Linear HHeH³⁺ along a magnetic field of 4.7e7 T

Nuclei of charges 1, 2 and 1 are fixed on the z axis at −0.3, 0 and 0.3, at distances r₁, r₂ and r₃ from the electron. In atomic units the nonrelativistic electron has H = ½(p + A)² − 100 − 1/r₁ − 2/r₂ − 1/r₃, with A = 100(−y, x, 0), so B = 200, and the lowest Landau level is at 0. In the 3D continuum, enclose E, the lowest level with L_z = −2.

Bounds, including those on constants and percentages, are rounded outwards (lower ones down, upper ones up), as are the least and greatest depths. Gaps and percentages come from the printed numbers.

A share 0.075 of p²/2 holds the united charge's level n = 3 at −(8/9)/0.075, and lowers the Landau level by 300(1 − √0.925) ≈ 11.5, so E ≥ −23.4.

The Landau level n costs 200n. Let Vₙ(z) be the attraction's element between levels 0 and n. A unit charge at the origin has V₀ = 10·[(3 − 4ζ² + 4ζ⁴)g + 6ζ − 4ζ³]/8, with ζ = 10·|z| and g = √π exp(ζ²) erfc ζ. That peaks at (3/8)√(100π) ≤ 6.65, where (Vₙ/V₀)² = 1/12, 3/128 and 5/512 for n = 1, 2, 3, and falls as 1/|z| − 0.015/|z|³. On n ≥ 1, a computed matrix norm gives 1/r ≤ 0.53n√B, so the attraction uses at most 4·0.53/√200 ≤ 0.15 of those levels' cost. Completing the square on them puts E between the lowest levels of the 1D wells V₀ (of all the nuclei) and
  W = V₀ + Y/0.85,  Y = Σ Vₙχₙ over all n ≥ 1.
Freezing z gives χₙ = Vₙ/(200n), and Schur's test allows the smoothed χₙ = (200n + ½p_z²)⁻¹Vₙ. The table's Y is summed from unrounded Vₙ.
z | axial attraction | V₀ | V₁ | V₂ | frozen Y | smoothed Y
0 | ∞ | 19.1 | 4.22 | 2.1 | 0.11 | 0.089
0.15 | 22.2 | 15.7 | 2.06 | 0.58 | 0.022 | 0.025
0.3 | ∞ | 14.1 | 2.34 | 1.1 | 0.032 | 0.028
0.35 | 27.3 | 12.8 | 1.87 | 0.77 | 0.019 | 0.018
0.4 | 16.4 | 11.3 | 1.26 | 0.41 | 0.0084 | 0.0088
0.5 | 10.3 | 8.86 | 0.553 | 0.10 | 0.0016 | 0.0018
0.7 | 6.36 | 6.06 | 0.152 | 0.011 | 1.2e-4 | 1.3e-4
1.3 | 3.16 | 3.13 | 0.0179 | 2.7e-4 | 1.6e-6 | 1.6e-6
4.3 | 0.933 | 0.932 | 4.41e-4 | 5.1e-7 | 9.7e-10 | 9.7e-10

The nodes of u″ = −q²u, q² = 2(depth + ε), count the levels below ε. Take ε = −13.9 with the frozen W's greatest depth in each step, and ε = −12.5 with V₀'s least. Start from u′(0) = 0, by symmetry, and carry q and u′/u unrounded.
z | greatest | q | final u′/u | least | q | final u′/u
0 to 0.05 | 19.3 | 3.29 | −0.545 | 18.2 | 3.38 | −0.575
0.05 to 0.08 | 18.4 | 3.00 | −0.829 | 17.4 | 3.13 | −0.886
0.08 to 0.11 | 17.5 | 2.68 | −1.07 | 16.5 | 2.83 | −1.16
0.11 to 0.15 | 16.7 | 2.37 | −1.36 | 15.6 | 2.49 | −1.47
0.15 to 0.21 | 15.7 | 1.90 | −1.71 | 14.8 | 2.14 | −1.92
0.21 to 0.29 | 14.9 | 1.41 | −2.17 | 14.2 | 1.84 | −2.60
0.29 to 0.34 | 14.3 | 0.894 | −2.48 | 13.1 | 1.10 | −3.06
0.34 to 0.4 | 13.2 | 1.18i | −2.82 | 11.3 | 1.55i | −3.57
0.4 to 0.47 | 11.4 | 2.24i | −3.07 | 9.5 | 2.45i | −4.19
0.47 to 0.6 | 9.53 | 2.96i | −3.20 | 7.19 | 3.26i | −5.93
Beyond 0.6 the depths 7.21 and 0 add a node if u′/u < −3.66 and −5.00. With 0 and 1 nodes in z > 0, −13.9 ≤ E ≤ −12.5.

With fine steps, and χ₁ to χ_N smoothed and used in the trial f(z)(|0⟩ + Σχₙ|n⟩):
N | lower | upper | gap/binding | seconds
0 | −13.303 | −13.258 | 0.34% | 0.5
1 | −13.302 | −13.288 | 0.11% | 0.5
3 | −13.3009 | −13.2911 | 0.074% | 0.5
10 | −13.3009 | −13.2914 | 0.071% | 0.5
40 | −13.3009 | −13.2914 | 0.071% | 0.5
Relative gaps use the electron's binding energy at the best upper bound, 13.2914, or about 362 eV. The adiabatic approximation, which keeps V₀ alone, has its level between −13.2592 and −13.2587. So the fine steps account for a gap of at most 0.0038%, and that approximation misses between 0.24% and 0.32% of the binding. The binding energy is overstated 1.76 times by the shared kinetic energy.

The adiabatic state has ⟨V₀⟩ ≈ 15.1 and √⟨z²⟩ ≈ 0.261 (uncertified), and rms distance from the axis √(6/200) ≈ 0.173.

At spacing R the nuclei repel with (9/2)/R:
R | E from | to | total from | to
0.075 | −15.616 | −15.593 | 44.384 | 44.407
0.15 | −14.945 | −14.927 | 15.055 | 15.073
0.225 | −14.125 | −14.111 | 5.875 | 5.889
0.3 | −13.301 | −13.291 | 1.699 | 1.709
0.45 | −11.856 | −11.849 | −1.856 | −1.849
0.6 | −10.742 | −10.735 | −3.242 | −3.235
1.2 | −8.575 | −8.570 | −4.825 | −4.820
These points don't bracket a minimum. A lone He⁺ with L_z = −2 has its lowest level between −6.779 and −6.775, below every total here.